Cutting a C₂₄H₁₆ dication with five hexagons into fragments: lower bounds in the Hubbard model

The neutral parent is C₂₄H₁₆, with the SMILES C=Cc1ccc(-c2ccc3ccc4cccc5ccc2c3c45)cc1. Its 24 carbons, numbered in that order, have one π orbital each, and the 28 bonds are 1–2–…–22, 23–24, 3–24, 6–23, 7–20, 10–21, 13–22 and 17–22. The Hamiltonian is H = −t Σ hᵢⱼ + U Σ nᵢ↑nᵢ↓, where hᵢⱼ = Σσ (c†ᵢσ cⱼσ + h.c.) hops along a bond. Here t = 1 and U = 4, so energies are in units of t.

We bound E₀, the lowest energy of this finite lattice model with 22 π electrons, using interacting pieces of at most six atoms.

Bounds are rounded outwards (lower ones down, upper ones up), unless marked “about”. Gaps and percentages come from the printed numbers.

From above, the best determinant found, which breaks spin symmetry with |n↑ − n↓| up to 0.87, gives −14.506 and a matrix-product state of bond dimension 300 gives E₀ ≤ −18.153, with a hopping energy of −27.2. For a lower bound, put xᵢ = nᵢ − 1 and qᵢ = xᵢ²/2. Since Σxᵢ = −2, the on-site terms equal 4Σqᵢ − 4, and any multiple μ(Σxᵢ + 2) can be subtracted. If H is cut into pieces, E₀ is at least the sum of their lowest eigenvalues, each taken over all electron numbers N and spins S (Anderson's bound).

Start with the bonds. Each term is shared equally among those of the 28 pieces that contain it. Here μ = −2.4, which leaves a constant of 0.8. Like pieces share a row.

piece | how many | N, S | energy ≥
−h₁₂ + 4q₁ + 2q₂ + 2.4x₁ + 1.2x₂ | 1 | 1, 1/2 | −1.305
−h₂₃ + 2q₂ + (4/3)q₃ + 1.2x₂ + 0.8x₃ | 13 | 2, 0 | −1.350
−h₄₅ + 2(q₄ + q₅) + 1.2(x₄ + x₅) | 7 | 2, 0 | −1.237
−h₆₇ + (4/3)(q₆ + q₇) + 0.8(x₆ + x₇) | 7 | 2, 0 | −1.442

So E₀ ≥ 0.8 − 1.305 − 13×1.350 − 7×1.237 − 7×1.442 = −36.808. The pieces' ground states disagree: ⟨q₂⟩ is 0.158 in {2, 3} but 0.225 in {1, 2} (the symmetry-averaged trial state has 0.115). Moving a little of a term to the piece where it contributes the higher energy raises the sum.

The next table tunes the shares, then adds a free-electron piece that spans the whole graph (its minimum is −Σ|one-electron levels|), and then lets overlapping pieces trade terms Sᵢ·Sⱼ, xᵢxⱼ and longer hops that cancel in the sum. Each entry has its own tuned μ. A piece that lies inside a larger one is dropped. A linking piece is a bond that those rings miss, with its neighbours if that makes at most six.

pieces | how many | atoms in each | equal | tuned | free piece | trades | gap/hopping energy | seconds
bonds | 28 | 2 | −36.73 | −36.44 | −27.98 | −27.98 | 36% | 1.6
stars (an atom and its neighbours) | 23 | 3–4 | −23.81 | −22.21 | −22.21 | −21.94 | 14% | 5.2
connected triples | 41 | 3 | −26.58 | −25.24 | −24.20 | −23.45 | 19% | 6.7
hexagons with linking pieces | 7 | 5–6 | −21.78 | −21.05 | −20.98 | −20.65 | 9.2% | 15
connected sets of four | 70 | 4 | −25.89 | −21.62 | −21.62 | −21.20 | 11% | 73
bonds with all their neighbours | 27 | 4–6 | −23.57 | −21.06 | −21.06 | −20.41 | 8.3% | 76

For the bonds with all their neighbours, the three steps remove 46%, 0% and 12% of the equal shares' gap. Without the free piece, the tuned bonds do worse than simply dropping U, which gives about −32.60.

Here is a whole certificate on the hexagons with linking pieces, with the shares from the column “tuned” rounded. Here μ = −1.3, which leaves a constant of −1.4. A piece's slack is its mean in the trial state less its bound.

piece | copies | N, S | energy ≥ | slack
−(h₁₂ + h₂₃) − 0.3(h₃₄ + h₃,₂₄) + 4(q₁ + q₂) + 2.6q₃ + 0.4(q₄ + q₂₄) + 1.3(x₁ + x₂) + 0.8x₃ | 1 | 5, 1/2 | −1.743 | 0.216
−0.7(h₃₄ + h₃,₂₄) − (h₄₅ + h₂₃,₂₄) − 0.8(h₅₆ + h₆,₂₃) + 1.4q₃ + 3.6(q₄ + q₂₄) + 3.7(q₅ + q₂₃) + 1.6q₆ + 0.5x₃ + 1.3(x₄ + x₂₄) + 1.2(x₅ + x₂₃) + 0.6x₆ | 1 | 6, 0 | −3.452 | 0.234
−0.2(h₅₆ + h₆,₂₃) − h₆₇ − 0.6h₇₈ − 0.7h₇,₂₀ + 0.3(q₅ + q₂₃) + 2.4q₆ + 3.2q₇ + 0.6(q₈ + q₂₀) + 0.1(x₅ + x₂₀ + x₂₃) + 0.7x₆ + 0.9x₇ + 0.2x₈ | 1 | 5, 1/2 | −1.893 | 0.423
−0.4(h₇₈ + h₁₀,₂₁) − 0.3h₇,₂₀ − (h₈₉ + h₉,₁₀) − 0.2h₂₀,₂₁ + 0.8(q₇ + q₂₁) + 3.4q₈ + 4q₉ + 2q₁₀ + 0.9q₂₀ + 0.4x₇ + 1.1x₈ + 1.3x₉ + 0.5x₁₀ + 0.3(x₂₀ + x₂₁) | 1 | 5, 1/2 | −2.322 | 0.487
−(h₁₀,₁₁ + h₁₁,₁₂ + h₁₂,₁₃) − 0.6h₁₀,₂₁ − 0.5h₁₃,₂₂ − 0.4h₂₁,₂₂ + 2(q₁₀ + q₁₃) + 4(q₁₁ + q₁₂) + 1.4(q₂₁ + q₂₂) + 0.8x₁₀ + 1.3(x₁₁ + x₁₂) + 0.7x₁₃ + 0.5x₂₁ + 0.4x₂₂ | 1 | 5, 1/2 | −3.248 | 0.549
−(h₁₃,₁₄ + h₁₄,₁₅ + h₁₅,₁₆ + h₁₆,₁₇) − 0.5(h₁₃,₂₂ + h₁₇,₂₂) + 2q₁₃ + 4(q₁₄ + q₁₅ + q₁₆) + 2.1q₁₇ + 1.2q₂₂ + 0.6(x₁₃ + x₁₇) + 1.3(x₁₄ + x₁₅ + x₁₆) + 0.3x₂₂ | 1 | 6, 0 | −3.510 | 0.520
−(h₁₇,₁₈ + h₁₈,₁₉ + h₁₉,₂₀) − 0.5h₁₇,₂₂ − 0.8h₂₀,₂₁ − 0.6h₂₁,₂₂ + 1.9q₁₇ + 4(q₁₈ + q₁₉) + 2.5q₂₀ + 1.8q₂₁ + 1.4q₂₂ + 0.7x₁₇ + 1.3(x₁₈ + x₁₉) + 0.9x₂₀ + 0.5x₂₁ + 0.6x₂₂ | 1 | 5, 1/2 | −3.588 | 0.574

So E₀ ≥ −1.4 − 1.743 − 3.452 − 1.893 − 2.322 − 3.248 − 3.510 − 3.588 = −21.156. The slacks add up to 3.003, which is this certificate's gap, and 19% of that lies in the piece on {17, 18, 19, 20, 21, 22}. The best entry in the table of all the cuts gives −20.41 ≤ E₀ ≤ −18.153.